Bounds from closed walks for the mass-imbalanced Hubbard model on the square lattice with flux π at n = 1

Spin-½ electrons move on an infinite two-dimensional lattice with sites A and B in each cell. Each cell's bonds, with the far end's cell offset in brackets, are of two types:
  α: A–B, B–A(1,0), with t↑ = 1, t↓ = 0.4
  β: A–A(0,1), with t↑ = 1, t↓ = 0.4; B–B(0,1), with t↑ = −1, t↓ = −0.4
Each site has four bonds.

  H = Σ_bonds [−t↑ T↑_ij − t↓ T↓_ij] + Σ_sites U d_i,

with T↑_ij = c†_i↑ c_j↑ + h.c., T↓_ij = c†_i↓ c_j↓ + h.c., n_i = n_i↑ + n_i↓ and d_i = n_i↑ n_i↓. Here U = 3. There is n = 1 electron per site, with any magnetization, and e is the ground-state energy per site. What do closed walks prove about e and ⟨d⟩?

Bounds are rounded outwards (lower ones down, upper ones up), and a tiny safety margin can shift even round values. Gaps come from the printed bounds, as does the percentage after “at least”, which is rounded down.

The Langer–Mattis bound. The lattice is bipartite, so averaging over particle–hole conjugation makes every ⟨n_iσ⟩ = ½. Then b_iσ = (2n_i,−σ − 1)c_iσ has {b, b†} = 1 and ⟨{c, b†}⟩ = 0, so c and b obey Pauli's principle as two orbitals would. Since d = (c†b + b†c)/4 + n_σ/2, H is quadratic in them apart from U/4 per site, and a level ε of the spin-up hopping matrix gives the block [[ε, 15/28], [15/28, 0]] for spin up and 0.4 times that for spin down, with U shared in the ratio of the hoppings. Filling the negative levels gives
  e ≥ 0.75 − avg √(0.49ε² + 0.5625),
where avg is the mean over that matrix's spectrum. The Fermi sea of the mean hopping in a staggered magnetic field ±Δ has ⟨d_i⟩ = ¼ − m_i², m_i being its staggered shift of ⟨n_i↑⟩. With |U|m² ≥ 2Δm − Δ²/|U|,
  e ≤ 0.75 + Δ²/3 − avg √(0.49ε² + Δ²).

At wave vector k the levels solve ε² − 4 − 2 cos k₁ − 2 cos 2k₂ = 0. Let w count the walks of j steps to each site, weighted by the product of their t. Then Σw², averaged over the start, is M_2j = avg ε^2j.
  From A (and likewise B), by j:
    1: 1 on B(−1,0), A(0,−1), B, A(0,1). Σw² = 4.
    2: 4 on A; 1 on A(−1,0), A(0,−2), A(0,2), A(1,0). Σw² = 20.
    3: 5 on B(−1,0), A(0,−1), B, A(0,1); 1 on B(−2,0), B(−1,−2), A(−1,−1), A(−1,1), B(−1,2), A(0,−3), B(0,−2), B(0,2), A(0,3), A(1,−1), B(1,0), A(1,1). Σw² = 112.
    4: 20 on A; 8 on A(−1,0), A(0,−2), A(0,2), A(1,0); 2 on A(−1,−2), A(−1,2), A(1,−2), A(1,2); 1 on A(−2,0), A(0,−4), A(0,4), A(2,0). Σw² = 676.
    5: 28 on 4 sites; 10 on 8 sites; 9 on 4 sites; 2 on 8 sites; 1 on 12 sites. Σw² = 4304.
    6: 112 on A; 57 on 4 sites; 24 on 4 sites; 12 on 4 sites; 3 on 8 sites; 1 on 4 sites. Σw² = 28496.
So M_2 = 4, M_4 = 20, M_6 = 112, M_8 = 676, M_10 = 4304 and M_12 = 28496.

In x = ε², the square root has negative even derivatives and positive odd ones. So Gauss's quadrature overestimates its mean, and Radau's, with an extra node at x = 0, underestimates it.
  One Gauss node, at M_2: e ≥ 0.75 − √(0.49 × 4 + 0.5625) ≥ −0.8383.
  One Radau node, at M_4/M_2 = 5 with weight M_2²/M_4 = 0.8, and Δ = 0.9: 0.75 + 0.27 − (0.2) × 0.9 − (0.8)√(0.49 × 5 + 0.81) gives e ≤ −0.6044.
More nodes are zeros of the orthogonal polynomials P_(j+1) = εP_j − a_j P_(j−1), with a_j = 4, 1, 3, 5/3, 7/3, 57/35. Each sum is of weight × square root, and its bound is certified from unrounded values.
  Gauss, to M_6: x² − 8x + 12 = 0 at 2.00000 and 6.00000; 0.50000 × 1.24197 + 0.50000 × 1.87150 ≈ 1.55674, so e ≥ −0.8068.
  Radau, to M_8, Δ = 0.81: 3x² − 29x + 61 = 0 at 3.09328 and 6.57338; 0.08197 × 0.81000 + 0.58463 × 1.47371 + 0.33340 × 1.96902 ≈ 1.58444, so e ≤ −0.6157.
  Gauss, to M_10: x³ − 12x² + 39x − 28 = 0 at 1.00000, 4.00000 and 7.00000; 0.22222 × 1.02591 + 0.55556 × 1.58824 + 0.22222 × 1.99812 ≈ 1.55436, so e ≥ −0.8044.
  Radau, to M_12, Δ = 0.8: 35x³ − 477x² + 1916x − 2139 = 0 at 1.86049, 4.55231 and 7.21576; 0.04441 × 0.80000 + 0.29949 × 1.24565 + 0.48488 × 1.69429 + 0.17122 × 2.04346 ≈ 1.58000, so e ≤ −0.6166.
Walks of 16 steps give −0.8042 ≤ e ≤ −0.6167, and of 24 or 32 steps give −0.8041 ≤ e ≤ −0.6167, in <0.1 s. By Radau's rule the lower formula is at most −0.8040.

Anderson's bound instead spreads one cell of H − μN over equivalent terms of an operator h on the sites A00 B00 A01 B01 B02 A11, numbered from 1, and takes its lowest level over all particle numbers. Symmetries may change signs of c, so within a type a hopping on a bond of opposite t counts with a minus sign. Sites are named by position, so B10 is site B of cell (1,0). The best weights, at μ = 1.5, round to
  h = −0.4 T↓_34 − 0.4 T↓_46 + 0.4 T↓_24 + 0.4 T↓_45 − T↑_34 − T↑_46 + T↑_24 + T↑_45 + 0.01 d_2 + 5.99 d_4 − 3 n_4.
With 0, 1, 2, … electrons the lowest levels are about 0.00, −4.00, −4.678, −4.678, −4.678, −4.678, −4.678, −4.678, −4.678, −4.677, −4.670, −3.99, 0.00. The proved minimum gives e ≥ [−4.6778 + 1.5 × 2]/2 = −0.8389. A separate certificate, not shown, has less rounded coefficients, and its own minimum over all particle numbers gives −0.8383.
Below, U varies, and the best bounds' gap is relative to |upper bound|.
U | Langer–Mattis | cluster | upper bound | gap
0.75 | −1.1694 | −1.2251 | −1.1530 | 1.4%
1.5 | −1.0252 | −1.0744 | −0.9656 | 6.2%
3 | −0.8041 | −0.8383 | −0.6167 | 30%
6 | −0.5374 | −0.5324 | −0.3220 | 65%
12 | −0.3073 | −0.2654 | −0.1626 | 63%
The cluster is better at U = 6 and 12. At large U the two formulas tend to −3.92/|U| and −1.96/|U|.

At U = 3, a matrix-product state of bond dimension 120 on independent strips improves the upper bound to −0.6372, so at least 10% of the gap between the two 32-step bounds lies on the upper side. Thus −0.8041 ≤ e ≤ −0.6372. The lower bound comes from walks of 32 steps, by a separate certificate that is not shown. Since e is concave in U with slope ⟨d⟩, the chord to U = 12 gives ⟨d⟩ ≥ (−0.2654 + 0.6372)/9 ≥ 0.041, and that to U = 0 gives ⟨d⟩ ≤ (−0.6372 + 1.3416)/3 ≤ 0.235. The bound −1.3416 at U = 0 is from the same Gauss rule. Uncertified, the lower formula's slope is 0.123, and the best trial state has 0.147.